An electron around a charged core in a spherical shell with a Neumann wall: local-energy bounds

In effective atomic units, H = −½∇² − 0.5/r⁴ − 2/r acts in the 3D continuum region 1 < r < 4, with ∂ψ/∂r = 0 at r = 1 and ψ = 0 at r = 4. The core's polarizability is 1. Bound E, the lowest level with ℓ = 0, from both sides. Levels are counted within that sector.

Bounds, including intermediate ones, are rounded outwards (lower ones down, upper ones up). Gaps and shortfalls come from the printed numbers.

Since −0.5/r⁴ − 2/r ≥ −2.5, and the lowest level without it is at least 0.335, E ≥ −2.165.

Put r = 1 + 3x and write the radial function as f(x)/r. On 0 < x < 1,
  Hf = [−(1 + 12x + 54x² + 108x³ + 81x⁴)f″ − (45 + 324x + 972x² + 972x³)f]/(18 + 216x + 972x² + 1944x³ + 1458x⁴).
The boundary conditions are f′(0) = 3f(0) and f(1) = 0. If f > 0 inside, E lies between the extremes of the local energy e = Hf/f (Barta). For e to stay finite, f needs f″(1) = 0.

Degree 3 allows:
  f = (1 − x)(1 + 4x − 2x²) = 1 + 3x − 6x² + 2x³,
  f′ = 3 − 12x + 6x²,
  f″ = −12 + 12x,
  (18 + 216x + 972x² + 1944x³ + 1458x⁴)·Hf = −33 − 327x − 1170x² − 1386x³ + 1944x⁴ + 2916x⁵ − 1944x⁶,
  e = (−11 − 120x − 510x² − 972x³ − 324x⁴ + 648x⁵)/(6 + 96x + 600x² + 1800x³ + 2430x⁴ + 648x⁵ − 972x⁶).
Expand both polynomials in x^j(1 − x)^(6 − j):
j | numerator | denominator | ratio
0 | −11 | 6 | −1.83
1 | −186 | 132 | −1.41
2 | −1275 | 1170 | −1.09
3 | −4432 | 5280 | −0.84
4 | −7665 | 12480 | −0.61
5 | −5622 | 13824 | −0.41
6 | −1289 | 4608 | −0.28
The denominators are positive, so f has no other zero and e is a weighted mean of the ratios. Rows 0 and 6, rounded outwards, prove −1.84 ≤ E ≤ −0.27.

Degree 6 does better:
  f = (1 − x)(5 + 20x − 55x² + 61x³ − 32x⁴ + 7x⁵) = 5 + 15x − 75x² + 116x³ − 93x⁴ + 39x⁵ − 7x⁶,
  f′ = 15 − 150x + 348x² − 372x³ + 195x⁴ − 42x⁵,
  f″ = −150 + 696x − 1116x² + 780x³ − 210x⁴,
  (18 + 216x + 972x² + 1944x³ + 1458x⁴)·Hf = −75 − 1191x − 5481x² − 9132x³ + 13017x⁴ + 13077x⁵ − 17181x⁶ + 14256x⁷ − 14094x⁸ + 6804x⁹,
  e = (−25 − 422x − 2249x² − 5293x³ − 954x⁴ + 3405x⁵ − 2322x⁶ + 2430x⁷ − 2268x⁸)/(30 + 480x + 2730x² + 6126x³ + 1770x⁴ − 8418x⁵ + 2934x⁶ + 11178x⁷ − 11016x⁸ + 3402x⁹).
Expand both polynomials in x^j(1 − x)^(9 − j):
j | numerator | denominator | ratio
0 | −25 | 30 | −0.8333
1 | −647 | 750 | −0.8627
2 | −6525 | 7650 | −0.8529
3 | −34952 | 41196 | −0.8484
4 | −106723 | 126516 | −0.8436
5 | −192165 | 225252 | −0.8531
6 | −208549 | 234432 | −0.8896
7 | −132986 | 150912 | −0.8812
8 | −46626 | 55296 | −0.8432
9 | −7698 | 9216 | −0.8353
Rows 6 and 0 prove −0.8896 ≤ E ≤ −0.8333. Subdivision sharpens that to −0.8681 ≤ E ≤ −0.8333, with e least near x = 0.60.

The next level in the sector is Δ ≈ 1.33 higher. Polynomials fitted to flatten e about a numerical solution's energy, checked exactly, give:
degree | lower | upper | gap/Δ | seconds
5 | −0.95 | −0.78 | 0.13 | 0.007
7 | −0.861 | −0.847 | 0.011 | 0.01
9 | −0.8560 | −0.8532 | 0.0021 | 0.01
11 | −0.85498 | −0.85431 | 5.0e-4 | 0.02
14 | −0.854690 | −0.854617 | 5.5e-5 | 0.03
17 | −0.8546572 | −0.8546512 | 4.5e-6 | 0.04
21 | −0.85465433 | −0.85465417 | 1.2e-7 | 0.05

At E ≈ −0.85465 the eigenfunction's series begins 1 + 3x − 14.8x² + 21.2x³ − 3.95x⁴ − 69.8x⁵, and f/5 begins 1 + 3x − 15x² + 23.2x³ − 18.6x⁴ + 7.8x⁵. The printed f of degree 6 has ⟨r⟩ ≈ 1.803, against 1.808 for the eigenfunction (both uncertified). Its bounds are 0.026 Δ apart, while its mean energy is only 1.6e-5 Δ above E (from unrounded values). The comparison bound falls short of the best upper bound by 0.99 Δ (potential's minimum).

The sector's lowest level of H + gr² is concave in g, with slope ⟨r²⟩. Local-energy bounds put it above −0.8510888 at g = 0.001, above −0.8582273 at g = −0.001 and below −0.8546542 at g = 0. The two chords give 3.5654 ≤ ⟨r²⟩ ≤ 3.5731.